Closed-form bounds for a 16-site piece of the square lattice in the Hubbard model

The sites, with one orbital each, lie on a square grid:

 1   2   3
     4   5   6   7   8   9
        10  11  12  13  14
            15  16

The 21 nearest-neighbour bonds are 1–2–3, 4–5–6–7–8–9, 10–11–12–13–14, 15–16, 2–4, 3–5, 5–10, 6–11, 7–12, 8–13, 9–14, 11–15 and 12–16. The Hamiltonian is H = −t Σ hᵢⱼ + U Σ nᵢ↑nᵢ↓, where hᵢⱼ = Σσ (c†ᵢσ cⱼσ + h.c.) hops along a bond. Here t = 1 and U = 1, so energies are in units of t.

We bracket E₀, the lowest energy of this finite lattice model with 16 electrons, from the bond graph and its spectrum. Working figures are rounded, while bounds come from interval arithmetic.

Bounds are rounded outwards (lower ones down, upper ones up), and working figures to the nearest. Gaps and percentages come from the printed bounds, and a percentage after “at least” is rounded down.

The graph is bipartite, with the nine sites 1, 3, 4, 6, 8, 10, 12, 14 and 15 on one sublattice and seven on the other, so by Lieb's theorem the ground state has spin 1. Its adjacency matrix A has two zero eigenvalues, and the others are ±x, where y = x² solves y⁷ − 21y⁶ + 158y⁵ − 531y⁴ + 812y³ − 527y² + 118y − 8 = 0. So x = 2.9625, 2.3479, 1.9224, 1.3099, 0.9782, 0.4647 and 0.3552. Dropping the repulsion gives E₀ ≥ −2Σx ≥ −20.682.

Langer and Mattis's bound splits H − 4 by spin, into two copies of Tσ + 0.25Σsᵢ(nᵢσ − ½), where Tσ is one spin's hopping and sᵢ = 2nᵢ,−σ − 1 = ±1 is conserved. With s the diagonal matrix of those signs, each is at least −½tr√(A² + 0.0625 − 0.25(As + sA)). Changing sign on one sublattice reverses only the last term, so by concavity it can be dropped:
E₀ ≥ 4 − tr√(A² + 0.0625) ≈ 4 − 2(2.9730 + 2.3612 + 1.9386 + 1.3335 + 1.0096 + 0.5277 + 0.4344) − 2×0.25 = −17.6560, and the certified bound is E₀ ≥ −17.657.

Counting closed walks avoids the eigenvalues. From tr A² = 42, Jensen's inequality gives E₀ ≥ 4 − 16√(21/8 + 0.0625) ≥ −22.230. The graph has 21 bonds, 40 two-bond paths, 73 three-bond paths, 17 three-armed stars, six 4-cycles, 25 tailed 4-cycles and four 6-cycles, so tr A⁴ = 2×21 + 4×40 + 8×6 = 250 and tr A⁶ = 2×21 + 12×40 + 6×73 + 12×17 + 48×6 + 12×25 + 12×4 = 1800. The Gauss rule with these moments of y = x² has nodes at the roots of 559y² − 4575y + 3275, 0.7926 and 7.3917, with weights 11.5572 and 4.4428. It can only overestimate √(y + 0.0625), whose fourth derivative is negative, so E₀ ≥ −18.818, which recovers 75% of the 4.573 that Jensen lost.

For upper bounds, let the two spins fill the negative levels of −A with opposite staggered potentials ±Δ. At Δ = 0.1, with ω = √(x² + Δ²), each eigenvalue ±x contributes −x²/ω to the hopping energy and Δ/ω to the total staggered moment.

x | eigenvalues | ω | x²/ω | Δ/ω
2.9625 | 2 | 2.9642 | 2.9608 | 0.0337
2.3479 | 2 | 2.3500 | 2.3458 | 0.0426
1.9224 | 2 | 1.9250 | 1.9198 | 0.0519
1.3099 | 2 | 1.3137 | 1.3061 | 0.0761
0.9782 | 2 | 0.9833 | 0.9731 | 0.1017
0.4647 | 2 | 0.4753 | 0.4543 | 0.2104
0.3552 | 2 | 0.3690 | 0.3419 | 0.2710
0.0000 | 2 | 0.1000 | 0.0000 | 1.0000

The hopping energy is −20.6036, and the moment per site is m = 0.22343. Each site's double occupancy is (1 − mᵢ²)/4, and uneven moments only lower the total, so this spin-density wave's repulsion is at most 4(1 − m²) ≈ 3.8003, and E₀ ≤ −16.803. A self-consistent unrestricted determinant reaches −16.901, with |n↑ − n↓| = 0.56 (3, 4), 0.35 (10), 0.31 (8, 14), 0.30 (6), 0.11 (11, 16), 0.10 (1), 0.09 (5), 0.08 (7, 9, 13), 0.06 (15), 0.05 (2) and 0.04 (12) on the sites in brackets.

A product of singlets puts the two-electron ground state on 2–4, 5–10, 6–7, 8–13, 9–14, 11–15 and 12–16 (0.5 − √4.25 = −1.56155 each), and leaves one electron on each of sites 1 and 3. The other 14 bonds average to zero, so E₀ ≤ −10.930.

With the unrestricted determinant, −17.657 ≤ E₀ ≤ −16.901, a gap of 4.5% of that state's binding energy from separate sites. A matrix-product state of bond dimension 200 reaches −17.161, so at least 34% of that gap is on the upper side. Redoing the closed-form constructions at other U gives:

U | E₀ ≥ | ≤ spin-density wave | ≤ product of singlets | gap to the best of these
0.5 | −19.056 | −18.723 | −12.358 | 1.8%
2 | −15.377 | −13.376 | −8.652 | 15%
4 | −12.114 | −8.882 | −5.798 | 36%
8 | −8.270 | −4.999 | −3.304 | 65%
16 | −4.847 | −2.591 | −1.723 | 87%